Anticommuting sets for eight Majorana fermions with eleven couplings

The γᵢ are Hermitian, with γᵢγⱼ + γⱼγᵢ = 2δᵢⱼ, and act on 16 states, of both fermion parities. A string is a Hermitian product such as iγ₁γ₂, and squares to 1. Enclose the lowest eigenvalue E₀ of
  (a) H = −3iγ₁γ₆ + 2iγ₂γ₆ − 3iγ₃γ₈ + 2iγ₄γ₆ − 4iγ₅γ₆ − γ₁γ₂γ₆γ₇ − 4γ₁γ₃γ₄γ₇ + 3γ₁γ₄γ₅γ₈ − 3γ₁γ₄γ₆γ₈ − 2γ₂γ₄γ₅γ₈ − 2γ₂γ₄γ₆γ₈
  (b) H = iγ₁γ₆ + 3iγ₂γ₆ − 3iγ₃γ₈ + 2iγ₄γ₆ − 2iγ₅γ₆ − γ₁γ₂γ₆γ₇ + γ₁γ₃γ₄γ₇ − γ₁γ₄γ₅γ₈ − 3γ₁γ₄γ₆γ₈ − 3γ₂γ₄γ₅γ₈ + 2γ₂γ₄γ₆γ₈

Bounds are rounded outwards (lower ones down, upper ones up). Percentages come from the rounded numbers as printed.

(a) Giving each term its own lowest eigenvalue, E₀ ≥ −29. These terms anticommute:
  iγ₁γ₆ with iγ₂γ₆, iγ₄γ₆, iγ₅γ₆, γ₁γ₃γ₄γ₇, γ₁γ₄γ₅γ₈, γ₂γ₄γ₆γ₈
  iγ₂γ₆ with iγ₄γ₆, iγ₅γ₆, γ₁γ₄γ₆γ₈, γ₂γ₄γ₅γ₈
  iγ₃γ₈ with γ₁γ₃γ₄γ₇, γ₁γ₄γ₅γ₈, γ₁γ₄γ₆γ₈, γ₂γ₄γ₅γ₈, γ₂γ₄γ₆γ₈
  iγ₄γ₆ with iγ₅γ₆, γ₁γ₂γ₆γ₇, γ₁γ₃γ₄γ₇, γ₁γ₄γ₅γ₈, γ₂γ₄γ₅γ₈
  iγ₅γ₆ with γ₁γ₂γ₆γ₇, γ₁γ₄γ₅γ₈, γ₁γ₄γ₆γ₈, γ₂γ₄γ₅γ₈, γ₂γ₄γ₆γ₈
  γ₁γ₂γ₆γ₇ with γ₁γ₄γ₅γ₈, γ₂γ₄γ₅γ₈
  γ₁γ₃γ₄γ₇ with γ₂γ₄γ₅γ₈, γ₂γ₄γ₆γ₈
  γ₁γ₄γ₅γ₈ with γ₁γ₄γ₆γ₈, γ₂γ₄γ₅γ₈
  γ₁γ₄γ₆γ₈ with γ₂γ₄γ₆γ₈
  γ₂γ₄γ₅γ₈ with γ₂γ₄γ₆γ₈
A sum Σ aP of mutually anticommuting strings squares to Σ a², so it is at least −√(Σ a²). Splitting the terms into such groups,
  −3iγ₁γ₆ + 2iγ₄γ₆ − 4iγ₅γ₆ + 3γ₁γ₄γ₅γ₈ ≥ −√(9 + 4 + 16 + 9) = −√38
  2iγ₂γ₆ − 3γ₁γ₄γ₆γ₈ ≥ −√(4 + 9) = −√13
  −4γ₁γ₃γ₄γ₇ − 3iγ₃γ₈ − 2γ₂γ₄γ₅γ₈ − 2γ₂γ₄γ₆γ₈ ≥ −√(16 + 9 + 4 + 4) = −√33
  −γ₁γ₂γ₆γ₇ ≥ −1
and E₀ ≥ −1 − √13 − √33 − √38 ≥ −16.5146.

Putting a = ⟨P⟩ gives Σ⟨P⟩² ≤ 1 on any such set. These inequalities can be added with weights, even where the sets overlap. The weighted sets
  5 × {iγ₁γ₆, iγ₂γ₆, iγ₄γ₆, iγ₅γ₆}
  3 × {iγ₄γ₆, iγ₅γ₆, γ₁γ₂γ₆γ₇, γ₁γ₄γ₅γ₈, γ₂γ₄γ₅γ₈}
  1 × {iγ₂γ₆, iγ₅γ₆, γ₁γ₄γ₆γ₈}
  3 × {iγ₅γ₆, γ₁γ₄γ₅γ₈, γ₁γ₄γ₆γ₈}
  2 × {iγ₃γ₈, γ₁γ₄γ₅γ₈, γ₁γ₄γ₆γ₈}
  2 × {iγ₁γ₆, γ₁γ₃γ₄γ₇, γ₂γ₄γ₆γ₈}
  6 × {iγ₃γ₈, γ₁γ₃γ₄γ₇, γ₂γ₄γ₅γ₈, γ₂γ₄γ₆γ₈}
add up to 7⟨iγ₁γ₆⟩² + 6⟨iγ₂γ₆⟩² + 8⟨iγ₃γ₈⟩² + 8⟨iγ₄γ₆⟩² + 12⟨iγ₅γ₆⟩² + 3⟨γ₁γ₂γ₆γ₇⟩² + 8⟨γ₁γ₃γ₄γ₇⟩² + 8⟨γ₁γ₄γ₅γ₈⟩² + 6⟨γ₁γ₄γ₆γ₈⟩² + 9⟨γ₂γ₄γ₅γ₈⟩² + 8⟨γ₂γ₄γ₆γ₈⟩² ≤ 22. By Cauchy–Schwarz, with each squared coupling divided by its coefficient in that sum,
  ⟨H⟩² ≤ 22·(9/7 + 4/6 + 9/8 + 4/8 + 16/12 + 1/3 + 16/8 + 9/8 + 9/6 + 4/9 + 4/8) = 29975/126,
so E₀ ≥ −15.4240.

For an upper bound, start from the uniform mixture with iγ₂γ₆ = γ₁γ₄γ₅γ₈ = −1, γ₁γ₃γ₄γ₇ = 1. With c = cos θ and s = sin θ, U = exp(iθG/2) has U†PU = cP + i·sPG if P anticommutes with G. Apply U in turn for
  G = iγ₂γ₅, c₁ = 4/5, s₁ = −3/5
  G = γ₁γ₄γ₇γ₈, c₂ = 12/13, s₂ = −5/13
  G = iγ₅γ₆, c₃ = 15/17, s₃ = −8/17
  G = iγ₁γ₂γ₃γ₆γ₇γ₈, c₄ = 24/25, s₄ = −7/25
Only products of the fixed strings have nonzero means in the starting state, so ⟨iγ₁γ₆⟩ = ⟨iγ₄γ₆⟩ = ⟨γ₁γ₂γ₆γ₇⟩ = ⟨γ₂γ₄γ₅γ₈⟩ = 0, ⟨iγ₂γ₆⟩ = −c₁c₃ = −12/17, ⟨iγ₃γ₈⟩ = −s₂ = 5/13, ⟨iγ₅γ₆⟩ = −s₁c₄ = 72/125, ⟨γ₁γ₃γ₄γ₇⟩ = c₂c₄ = 288/325, ⟨γ₁γ₄γ₅γ₈⟩ = −c₁c₂c₃ = −144/221, ⟨γ₁γ₄γ₆γ₈⟩ = −c₁c₂s₃c₄ = 9216/27625, ⟨γ₂γ₄γ₆γ₈⟩ = −c₂s₄ = 84/325. This gives ⟨H⟩ = 2·(−12/17) − 3·(5/13) − 4·(72/125) − 4·(288/325) + 3·(−144/221) − 3·(9216/27625) − 2·(84/325) ≤ −11.8867.

Hence −15.4240 ≤ E₀ ≤ −11.8867, a gap of 30% of the trial energy's depth below the spectrum's mean (at 0). Numerically (uncertified) E₀ ≈ −13.0749, so the lower bound has 66% of the slack. In the numerical ground state the sets have Σ⟨P⟩² ≈ 0.62, 0.80, 0.56, 0.63, 0.65, 0.77, 0.93. Equality in the bound would need, among other things, ⟨γ₁γ₄γ₆γ₈⟩ ≈ 0.71, ⟨iγ₁γ₆⟩ ≈ 0.61 and ⟨γ₁γ₄γ₅γ₈⟩ ≈ −0.53, where that state has 0.46, 0.42 and −0.41.

(b) Term by term, E₀ ≥ −22. Grouping the terms,
  iγ₁γ₆ + γ₁γ₃γ₄γ₇ ≥ −√(1 + 1) = −√2
  3iγ₂γ₆ + 2iγ₄γ₆ − 2iγ₅γ₆ − 3γ₂γ₄γ₅γ₈ ≥ −√(9 + 4 + 4 + 9) = −√26
  −γ₁γ₂γ₆γ₇ − γ₁γ₄γ₅γ₈ ≥ −√(1 + 1) = −√2
  −3iγ₃γ₈ − 3γ₁γ₄γ₆γ₈ + 2γ₂γ₄γ₆γ₈ ≥ −√(9 + 9 + 4) = −√22
and E₀ ≥ −2√2 − √22 − √26 ≥ −12.6179.

The weighted sets
  4 × {iγ₁γ₆, iγ₂γ₆, iγ₄γ₆, iγ₅γ₆}
  2 × {iγ₂γ₆, iγ₄γ₆, iγ₅γ₆, γ₂γ₄γ₅γ₈}
  4 × {iγ₄γ₆, iγ₅γ₆, γ₁γ₂γ₆γ₇, γ₁γ₄γ₅γ₈, γ₂γ₄γ₅γ₈}
  3 × {iγ₂γ₆, iγ₅γ₆, γ₁γ₄γ₆γ₈}
  1 × {iγ₃γ₈, γ₁γ₄γ₅γ₈, γ₁γ₄γ₆γ₈}
  5 × {iγ₃γ₈, γ₁γ₃γ₄γ₇, γ₂γ₄γ₅γ₈, γ₂γ₄γ₆γ₈}
  5 × {iγ₃γ₈, γ₁γ₄γ₆γ₈, γ₂γ₄γ₆γ₈}
add up to 4⟨iγ₁γ₆⟩² + 9⟨iγ₂γ₆⟩² + 11⟨iγ₃γ₈⟩² + 10⟨iγ₄γ₆⟩² + 13⟨iγ₅γ₆⟩² + 4⟨γ₁γ₂γ₆γ₇⟩² + 5⟨γ₁γ₃γ₄γ₇⟩² + 5⟨γ₁γ₄γ₅γ₈⟩² + 9⟨γ₁γ₄γ₆γ₈⟩² + 11⟨γ₂γ₄γ₅γ₈⟩² + 10⟨γ₂γ₄γ₆γ₈⟩² ≤ 24. By Cauchy–Schwarz,
  ⟨H⟩² ≤ 24·(1/4 + 9/9 + 9/11 + 4/10 + 4/13 + 1/4 + 1/5 + 1/5 + 9/9 + 9/11 + 4/10) = 96852/715,
so E₀ ≥ −11.6387.

For an upper bound, start from the uniform mixture with iγ₂γ₆ = −1, iγ₁γ₇ = iγ₃γ₈ = 1. Apply U in turn for
  G = γ₁γ₃γ₄γ₆, c₁ = 15/17, s₁ = −8/17
  G = iγ₁γ₄γ₅γ₆γ₇γ₈, c₂ = 12/13, s₂ = 5/13
  G = γ₁γ₂γ₄γ₇, c₃ = 15/17, s₃ = −8/17
  G = iγ₁γ₂, c₄ = 12/13, s₄ = −5/13
Then ⟨iγ₁γ₆⟩ = c₁c₂c₃s₄ = −13500/48841, ⟨iγ₂γ₆⟩ = −c₁c₂c₃c₄ = −32400/48841, ⟨iγ₃γ₈⟩ = c₁c₂ = 180/221, ⟨iγ₄γ₆⟩ = c₂s₃ = −96/221, ⟨iγ₅γ₆⟩ = ⟨γ₁γ₃γ₄γ₇⟩ = 0, ⟨γ₁γ₂γ₆γ₇⟩ = c₂c₃ = 180/221, ⟨γ₁γ₄γ₅γ₈⟩ = −s₂s₄ = 25/169, ⟨γ₁γ₄γ₆γ₈⟩ = −s₁c₄ = 96/221, ⟨γ₂γ₄γ₅γ₈⟩ = s₂c₄ = 60/169, ⟨γ₂γ₄γ₆γ₈⟩ = −s₁s₄ = −40/221. This gives ⟨H⟩ = −13500/48841 + 3·(−32400/48841) − 3·(180/221) + 2·(−96/221) − 180/221 − 25/169 − 3·(96/221) − 3·(60/169) + 2·(−40/221) ≤ −9.2714.

Hence −11.6387 ≤ E₀ ≤ −9.2714, a gap of 26% of the trial energy's depth below the spectrum's mean (at 0). Numerically E₀ ≈ −10.3659, so the lower bound has 54% of the slack. In the ground state the sets have Σ⟨P⟩² ≈ 0.65, 0.87, 0.83, 0.84, 0.90, 0.91, 0.94. Equality in the bound would need, among other things, ⟨iγ₁γ₆⟩ ≈ −0.52, ⟨γ₁γ₄γ₆γ₈⟩ ≈ 0.69 and ⟨γ₂γ₄γ₅γ₈⟩ ≈ 0.56, where that state has 0.01, 0.57 and 0.47.